Free energy of the lattice gas with at most three particles to a bond on the honeycomb lattice

The infinite honeycomb lattice has sites A and B in each cell (x,y). The bonds are A–B, A–B(−1,0), A–B(0,−1) and their translates, where a bare letter means cell 0. Each site holds n = 0 to 3 particles, and cᵢⱼ is 1 if nᵢ + nⱼ > 3 and otherwise 0. The Boltzmann weight has a factor (1 − cᵢⱼ) for each bond and 6^nᵢ for each site. Z sums these weights on a box of N sites with free boundaries. Bound p = lim (ln Z)/N, which is −βf per site.

Bounds are rounded outwards (lower ones down, upper ones up). Gaps and percentages come from the printed numbers.

Give the states 0, 1, 2, 3 independent probabilities (1, 0, 0, 0) on A; (1/205, 1/41, 28/205, 171/205) on B, which breaks no exclusion. By Gibbs–Bogoliubov, p is at least any state's entropy plus its mean log weight, here 0.2699 + (7/5) ln 6, so p ≥ 2.7783.

Order the sites by y, then x, then letter, and write the weight as a product of one factor W per site, which depends on that site and on a few earlier ones, its shield. Summing over the last site turns its W into a number R(shield), and so on backwards, so each site multiplies Z by between min R and max R. Moving a positive factor from some sites in one W to their translates in another leaves p unchanged, and can make R more even. Each site is numbered 0, and its shield 1, 2, … is the first k of its list, but always includes those before the semicolon, with which it interacts.
A: B(−1,0), B(0,−1); B(1,−1), B(2,−1), B(3,−1)
B: A; B(1,−1), B(−1,0), B(2,−1), B(3,−1)
States that break an exclusion within the shield cannot occur, and are left out.

With nothing moved, only the sites that interact with site 0 matter.
A: W = (1 − c₀₁)(1 − c₀₂) · 6^n₀, so R(00) = 1 + 6 + 36 + 216 = 259, R(01) = R(10) = R(11) = 1 + 6 + 36 = 43, R(02) = R(12) = R(20) = R(21) = R(22) = 1 + 6 = 7, and otherwise R = 1.
B: W = (1 − c₀₁) · 6^n₀, so R(0) = 1 + 6 + 36 + 216 = 259, R(1) = 1 + 6 + 36 = 43, R(2) = 1 + 6 = 7, R(3) = 1.
Hence 1 × 1 ≤ e^(2p) ≤ 259 × 259, and 0.000 ≤ p ≤ 5.557.

At k = 1, move factors from 2 of A to 0 of B and 1 of B to 0 of A.
A: W = (1 − c₀₁)(1 − c₀₂) · 6^n₀ · (7/6)^n₂ · (2/13)^n₀ · (17/18)^(n₂²), so R(00) = 1 + 0.923 + 0.852 + 0.787 = 3.562, R(01) = R(11) = 3.058, R(02) = R(12) = R(22) = 2.083, R(10) = 2.775, R(20) = 1.923, R(21) = 2.119, R(30) = 1.000, R(31) = 1.102, R(32) = 1.083, and otherwise R = 0.9494.
B: W = (1 − c₀₁) · 6^n₀ · (6/7)^n₀ · (13/2)^n₁ · (18/17)^(n₀²), so R(0) = 1 + 5.45 + 33.24 + 227.52 ≈ 267.2, R(1) = 6.5 + 35.4 + 216.1 = 258.0, R(2) = 42.25 + 230.07 ≈ 272.3, R(3) = 274.6.
Hence, rounding outwards, 0.9493 × 257.9 ≤ e^(2p) ≤ 3.562 × 274.7, and 2.750 ≤ p ≤ 3.444.

Next, arbitrary moved factors are optimized for each side separately, the lower one by a local search. The upper bound is then the Markov entropy decomposition, which replaces the entropy per site by that of a site given its shield. Gaps are relative to Δ ≈ 2.89, the midpoint of the best bounds.
k | shield states | p ≥ | p ≤ | gap/Δ | time
1 | 20 | 2.860 | 3.059 | 6.9% | 0.4 s
2 | 32 | 2.862 | 2.935 | 2.5% | 0.4 s
3 | 104 | 2.862 | 2.931 | 2.4% | 0.6 s
4 | 416 | 2.862 | 2.906 | 1.5% | 0.9 s
5 | 1,664 | 2.873 | 2.904 | 1.1% | 6 s

Adding B(1,−1) for B at k = 2 divides the gap by 2.7, while adding B(1,−1) for A and B(−1,0) for B at k = 3 removes 5.5% of it. The Bethe approximation, 2.8816, is not excluded by the bounds. At k = 4, the upper bound is 5.557 with nothing moved, 3.059 with one-site factors, 2.922 with pairs and 2.906 with triples, as with all factors.

The local distribution that attains the k = 5 upper bound has, uncertified, ⟨nᵢ⟩ = 1.280, against 1.400 in the product state. With the weight 6^(nᵢ) changed to w^(nᵢ), the bounds on p are these.
w | product state ≥ | k = 4 ≥ | k = 4 ≤
5/2 | 1.764 | 1.8600 | 1.8668
4 | 2.221 | 2.381 | 2.403
5 | 2.524 | 2.649 | 2.675
6 | 2.778 | 2.862 | 2.906
8 | 3.185 | 3.219 | 3.282
10 | 3.506 | 3.506 | 3.583
20 | 4.519 | 4.518 | 4.555